Ground-state bootstrap of a soft mode with two components

On the whole of ℝ², with ħ = 1, H = ½(p_x² + p_y²) + V and
  V = (x² + y²) + 0.25(x² + y²)² + x²y² + 0.25(x² + y²)³ + 0.5(x³ − 3xy²).
Bound the ground energy E₀ on both sides.

Bounds, including derived ones, are rounded outwards (lower ones down, upper ones up). Widths and growth factors come from the printed numbers, and keep two significant digits.

Expanded, V = 0.25x⁶ + 0.75x⁴y² + 0.75x²y⁴ + 0.25y⁶ + 0.25x⁴ + 1.5x²y² + 0.25y⁴ + 0.5x³ − 1.5xy² + x² + y². The ground state is invariant under y → −y. The partial derivatives of V are
  V_x = 1.5x⁵ + 3x³y² + 1.5xy⁴ + x³ + 3xy² + 1.5x² − 1.5y² + 2x
  V_y = 1.5x⁴y + 3x²y³ + 1.5y⁵ + 3x²y + y³ − 3xy + 2y
Stationarity, ⟨[H, O]⟩ = 0, gives
  O = xp_x: ⟨p_x²⟩ = 1.5⟨x⁶⟩ + 3⟨x⁴y²⟩ + 1.5⟨x²y⁴⟩ + ⟨x⁴⟩ + 3⟨x²y²⟩ + 1.5⟨x³⟩ − 1.5⟨xy²⟩ + 2⟨x²⟩
  O = yp_y: ⟨p_y²⟩ = 1.5⟨x⁴y²⟩ + 3⟨x²y⁴⟩ + 1.5⟨y⁶⟩ + 3⟨x²y²⟩ + ⟨y⁴⟩ − 3⟨xy²⟩ + 2⟨y²⟩
  O = p_x: 1.5⟨x⁵⟩ + 3⟨x³y²⟩ + 1.5⟨xy⁴⟩ + ⟨x³⟩ + 3⟨xy²⟩ + 1.5⟨x²⟩ − 1.5⟨y²⟩ + 2⟨x⟩ = 0
So E₀ = ⟨ε⟩, with ε = x⁶ + 3x⁴y² + 3x²y⁴ + y⁶ + 0.75x⁴ + 4.5x²y² + 0.75y⁴ + 1.25x³ − 3.75xy² + 2x² + 2y².

Every state has ⟨O†O⟩ ≥ 0, and the ground state also has ⟨O†[H, O]⟩ ≥ 0, as O cannot lower its energy. For O = ∂_x + W, with a polynomial W, these are ⟨P⟩ ≥ 0 and ⟨N⟩ ≥ 0, where
  P = xV_x + W² − W_x, N = ½V_xx − 2WV_x + 0.5|∇W|², and likewise in the other variables.

From below:
  O = ∂_x + 1.78x + 0.243x² − 0.212y² + 0.321x³ + 0.564xy²: P₁ = 1.603041x⁶ + 3.362088x⁴y² + 1.818096x²y⁴ + 0.156006x⁵ + 0.138x³y² − 0.239136xy⁴ + 2.201809x⁴ + 4.904808x²y² + 0.044944y⁴ + 2.36508x³ − 2.25472xy² + 4.2054x² − 0.564y² − 0.486x − 1.78
  O = ∂_y + 1.79y − 0.479xy + 0.532x²y + 0.319y³: P₂ = 1.783024x⁴y² + 3.339416x²y⁴ + 1.601761y⁶ − 0.509656x³y² − 0.305602xy⁴ + 5.134001x²y² + 2.14202y⁴ − 4.71482xy² − 0.532x² + 4.2471y² + 0.479x − 1.79
  ε − 0.5P₁ − 0.5P₂ = 0.1984795x⁶ + 0.427444x⁴y² + 0.421244x²y⁴ + 0.1991195y⁶ − 0.078003x⁵ + 0.185828x³y² + 0.272369xy⁴ − 0.3509045x⁴ − 0.5194045x²y² − 0.343482y⁴ + 0.06746x³ − 0.26523xy² + 0.1633x² + 0.15845y² + 0.0035x + 1.785
This equals 1.784 + Σ vᵀGv, where the positive pivots of G's Gaussian elimination show that it is a sum of squares:
  v = (xy², x³, y², x², x, 1), G = [0.121444, 0.152372, 0.0381545, −0.02972, −0.1391, −0.001991; 0.152372, 0.1984795, 0.046824, −0.0390015, −0.1798, −0.001763; 0.0381545, 0.046824, 0.012718, −0.00896225, −0.042864, −0.000975; −0.02972, −0.0390015, −0.00896225, 0.0086955, 0.035493, −0.0001053; −0.1391, −0.1798, −0.042864, 0.035493, 0.1635106, 0.00175; −0.001991, −0.001763, −0.000975, −0.0001053, 0.00175, 0.001], pivots ≈ 0.12, 0.0073, 5.8×10⁻⁴, 9.9×10⁻⁴, 3.3×10⁻⁴, 6.2×10⁻⁴
  v = (y³, x²y, xy, y), G = [0.1991195, 0.1499, 0.09803, −0.1781; 0.1499, 0.1227, 0.07581, −0.1366; 0.09803, 0.07581, 0.04992, −0.08776; −0.1781, −0.1366, −0.08776, 0.1604], pivots ≈ 0.20, 0.0099, 0.0012, 3.0×10⁻⁴
Hence E₀ ≥ 1.784.

From above:
  O = ∂_x + 2.9x + 0.1xy²: N₃ = −0.3x⁶y² − 0.6x⁴y⁴ − 0.3x²y⁶ − 8.7x⁶ − 17.6x⁴y² − 9.3x²y⁴ − 0.3x³y² + 0.3xy⁴ − 2.05x⁴ − 13.28x²y² + 0.755y⁴ − 8.7x³ + 8.7xy² − 10.1x² + 1.79y² + 1.5x + 5.205
  O = ∂_y + 3y − 0.1x²y: N₄ = 0.3x⁶y² + 0.6x⁴y⁴ + 0.3x²y⁶ − 8.4x⁴y² − 17.8x²y⁴ − 9y⁶ − 0.6x³y² + 0.755x⁴ − 13.08x²y² − 2.25y⁴ + 18xy² + 1.2x² − 10.5y² − 1.5x + 5.5
  −ε − 0.18N₃ − 0.18N₄ − 0.04V_x = 0.566x⁶ + 1.68x⁴y² + 1.878x²y⁴ + 0.62y⁶ − 0.06x⁵ + 0.042x³y² − 0.114xy⁴ − 0.5169x⁴ + 0.2448x²y² − 0.4809y⁴ + 0.276x³ − 1.176xy² − 0.458x² − 0.3722y² − 0.08x − 1.9269
This equals −2.5 + Σ vᵀGv:
  v = (xy², x³, y², x², x, 1), G = [1.878, 0.84, −0.177, 0.1, −0.9, −0.15; 0.84, 0.566, −0.079, −0.03, −0.59, 0.01; −0.177, −0.079, 0.5791, 0.4724, 0.072, −0.5011; 0.1, −0.03, 0.4724, 0.6631, 0.128, −0.57; −0.9, −0.59, 0.072, 0.128, 0.682, −0.04; −0.15, 0.01, −0.5011, −0.57, −0.04, 0.5731], pivots ≈ 1.9, 0.19, 0.56, 0.22, 0.0064, 0.020
  v = (y³, xy, y), G = [0.62, 0.12, −0.53; 0.12, 1.1, −0.51; −0.53, −0.51, 0.63], pivots ≈ 0.62, 1.1, 0.023
Hence E₀ ≤ 2.5.

Give weight 1 to x and y and weight 3 to each momentum. Both conditions, for all O up to a total weight, and stationarity, for products of two such O, form a semidefinite program in the moments. Its least and greatest ⟨H⟩ bound E₀, and its duals are checked exactly. The width between the bounds is relative to the zero-point energy, E₀ − min V ≈ 1.82.

constraints | free moments | lower | upper | width | seconds
⟨V⟩ with position moments only | 15 | −0.0001 | none | — | 0.02
weight 3, without ⟨O†[H, O]⟩ ≥ 0 | 14 | 1.785 | none | — | 0.02
weight 3 (12 operators) | 19 | 1.785 | 2.12 | 0.18 | 0.05
weight 4 (21 operators) | 34 | 1.8110 | 1.8253 | 0.0079 | 0.1
weight 5 (33 operators) | 52 | 1.81929 | 1.81994 | 3.6×10⁻⁴ | 0.3
weight 6 (51 operators) | 70 | 1.8195965 | 1.819613 | 9.1×10⁻⁶ | 0.9
weight 7 (75 operators) | 97 | 1.81960203 | 1.81960205 | 1.1×10⁻⁸ | 3

Trial states give E₀ ≤ 1.834 (Hartree product) and E₀ ≤ 1.81960205 (44 oscillator states a variable). The bootstrap's upper bound passes the first at weight 4.

With constraints left out at weight 5, each bound's distance from the opposite end of the best interval, [1.81960203, 1.81960205], grows by the factor in brackets:

restriction | lower | upper
momenta appear in no product | 1.8169 (×8.7) | 2.04 (×650)
no O above weight 3 mixes variables | 1.8137 (×19) | 1.908 (×260)
⟨O†O⟩ only without momenta | 1.42 (×1300) | 1.877 (×170)
⟨O†O⟩ only to weight 4 | 1.8128 (×22) | 1.8245 (×14)
no O of weight 5 acts on x | 1.8150 (×15) | 1.8246 (×15)

The same constraints bound other means. The further columns are uncertified.

mean of | certified at weight 5 | a loose optimum at weight 3, without ⟨O†[H, O]⟩ ≥ 0 | Hartree product state
x | [−0.00297, −0.00231] | −0.0060 | 0.0059
x² | [0.23169, 0.23214] | 0.24 | 0.23
y² | [0.23131, 0.23171] | 0.24 | 0.23
x²y² | [0.04878, 0.04897] | 0.052 | 0.052
x⁴ | [0.15128, 0.15181] | 0.17 | 0.14
p_x² | [1.10059, 1.10147] | 1.07 | 1.11

O = y + 0.13xy − 0.09x²y − 0.07y³ has zero mean, ⟨O[H, O]⟩ ≤ 0.4396 and ⟨O²⟩ ≥ 0.2052, so E₁ − E₀ ≤ 2.143 (diagonalization gives 2.135). The variance of x is at least 0.231, so the dipole sum rule makes its polarizability at least 4 × 0.231² ≥ 0.213. The harmonic approximation min V + ½Σω, with min V ≈ 0 and ω ≈ 1.41, 1.41, gives 1.41, which is provably too low.